Stability against breakup of charges (−1, +2, +1, −1, −1) of masses (10, 1, 1, 1, 1) in a plane

Five point charges move in a continuous plane, with H = Σ pᵢ²/2mᵢ + Σᵢ<ⱼ qᵢqⱼ/rᵢⱼ and ħ = 1. Particles 1 to 5 have charges −1, +2, +1, −1, −1 and masses 10, 1, 1, 1, 1. E is the bottom of the spectrum, at zero total momentum, with identical particles symmetric in space. Labels such as 12 name groups of particles. Is there a bound state, and by how much?

All bounds are rounded outwards (lower ones down, upper ones up), with T and the required −V rounded up. Percentages come from the printed numbers and, except the first trial function's, are rounded down.

By the HVZ theorem the continuum starts at the lowest breakup into two fragments. A trial energy proves binding only against lower bounds on those. A fragment with no attraction counts as 0, and a pair with attraction −g/r and ν = 1/mᵢ + 1/mⱼ has −2g²/ν. Triples are bounded below by a verified local energy (Barta) or by their pairs, and quadruples by a splitting into triples. Upper bounds come from Gaussians or from their own breakups. Rounded outwards:
12: g = 2, ν = 1.1, energy [−7.2728, −7.2727]
13: g = 1, ν = 1.1, energy [−1.8182, −1.8181]
24, 25: g = 2, ν = 2, energy −4
34, 35: g = 1, ν = 2, energy −1
123: [−7.2852, −7.2727], not shown to be below its pair 12
124, 125: [−9.0984, −9.0622], at least 24% below its pair 12
134, 135: [−1.8330, −1.8255], at least 0.40% below its pair 13
234, 235: [−4.0066, −4.0000], not shown to be below its pair 24
245: [−6.0567, −6.0335], at least 50% below its pair 24
345: [−1.1297, −1.1215], at least 12% below its pair 34
1234, 1235: [−9.6867, −9.0916]
1245: [−9.9537, −9.3352]
1345: [−1.9582, −1.8255]
2345: [−6.5016, −6.0767]

The breakups, up to symmetry, are:
fragments | their charges | energy
124 + 35 | 0, 0 | [−10.0984, −10.0622]
1245 + 3 | −1, +1 | [−9.9537, −9.3352]
1234 + 5 | +1, −1 | [−9.6867, −9.0916]
345 + 12 | −1, +1 | [−8.4025, −8.3942]
245 + 13 | 0, 0 | [−7.8749, −7.8516]
123 + 45 | +2, −2 | [−7.2852, −7.2727]
2345 + 1 | +1, −1 | [−6.5016, −6.0767]
134 + 25 | −1, +1 | [−5.8330, −5.8255]
234 + 15 | +2, −2 | [−4.0066, −4.0000]
1345 + 2 | −2, +2 | [−1.9582, −1.8255]
145 + 23 | −3, +3 | 0
The lowest is 124 + 35.

A first trial function is exp(−Σ aᵢⱼrᵢⱼ²), with a₁₂ = 5.1, a₁₃ = 0.054, a₂₄ = a₂₅ = 0.21, a₃₄ = a₃₅ = 0.16 and the rest zero. Its kinetic energy is Σaν ≈ (5.1 × 1.1 + 0.054 × 1.1 + 2 × 0.21 × 2 + 2 × 0.16 × 2) ≈ 7.15. Each ⟨1/r⟩ is √(2π/Ω), where Ω is the pair's resistance in a network of conductances aᵢⱼ: Ω₁₂ = 0.1945, Ω₁₃ = 4.360, Ω₁₄ = Ω₁₅ = 3.654, Ω₂₃ = 4.254, Ω₂₄ = Ω₂₅ = 3.498, Ω₃₄ = Ω₃₅ = 4.073, Ω₄₅ = 5.405. The potential energy is −2 × 5.684 − 1.200 + 2 × 1.311 + 2 × 1.215 − 4 × 1.340 − 2 × 1.242 + 1.078 ≈ −14.28. The total, about −7.13, is 29% short of −10.0984.

Sums of such Gaussians, symmetrized and with every aᵢⱼ locally optimized as a random search adds terms, under a growing cap on their widths, give in ball arithmetic the upper bounds U. Margins are relative, and rounded down.
Gaussians | U | margin below −10.0984 | below −10.0622 (no proof) | seconds
1 | −7.76 | −23.2% | −22.9% | 0.02
4 | −9.70 | −3.95% | −3.60% | 0.1
12 | −10.28 | 1.79% | 2.16% | 0.5
35 | −10.5008 | 3.98% | 4.35% | 1.7
100 | −10.5506 | 4.47% | 4.85% | 5.9
300 | −10.5595 | 4.56% | 4.94% | 33

U first passes −10.0984 with 12 Gaussians. The system is bound, by at least 0.461. A separate splitting of H into triples gives E ≥ −12.898, so the binding energy is at most 2.84.

In the last trial state (⟨1/r⟩ is rounded so as to raise the energy, and ⟨r⟩ is uncertified):
pairs | qᵢqⱼ | ⟨1/r⟩ | ⟨r⟩ | ⟨r⟩ of the pair alone
12 | −2 | 6.8595 | 0.298 | 0.275
13 | −1 | 1.7437 | 1.03 | 0.550
14, 15 | +1 | 2.1610 | 0.795 | –
23 | +2 | 1.4299 | 1.08 | –
24, 25 | −2 | 2.6531 | 0.786 | 0.500
34, 35 | −1 | 1.8055 | 1.05 | 1.00
45 | +1 | 1.3862 | 1.14 | –
Its potential energy is thus V ≤ −21.118, and its kinetic energy is found to be T ≤ 6.6380/m₁ + 6.8179/m₂ + 0.74059/m₃ + 1.1687/m₄ + 1.1687/m₅. For other masses the same state, best dilated, gives E ≤ −V²/(4T). That proves binding if it's below each breakup whose fragments don't have opposite charges, since a 1/r tail binds any that do. For a fragment of three or more, lighter particles keep the lower bound, and ones f times as heavy at worst multiply it by f. For example:
change | T | E ≤ | those breakups ≥ | verdict
m₁ × 0.8 | 10.726 | −10.394 | −10.099 (124 + 35) | bound
m₁ × 1.25 | 10.427 | −10.692 | −12.373 (124 + 35) | undecided
m₂ × 0.8 | 12.265 | −9.090 | −10.099 (124 + 35) | undecided
m₂ × 1.25 | 9.1962 | −12.123 | −12.373 (124 + 35) | undecided
m₃ × 0.8 | 10.745 | −10.376 | −9.988 (124 + 35) | bound
m₃ × 1.25 | 10.412 | −10.708 | −10.210 (124 + 35) | bound
m₄ × 0.8 | 10.852 | −10.273 | −10.099 (124 + 35) | bound
m₄ × 1.25 | 10.326 | −10.797 | −12.373 (124 + 35) | undecided
m₄ and m₅ × 0.8 | 11.145 | −10.003 | −9.988 (124 + 35) | bound
m₄ and m₅ × 1.25 | 10.093 | −11.046 | −12.485 (124 + 35) | undecided
At the original masses it's enough that −V ≥ 20.654 > √(4 × 10.560 × 10.0984). The repulsions add up to at most 8.568 and can only raise thresholds, so they could all be 5.4% stronger.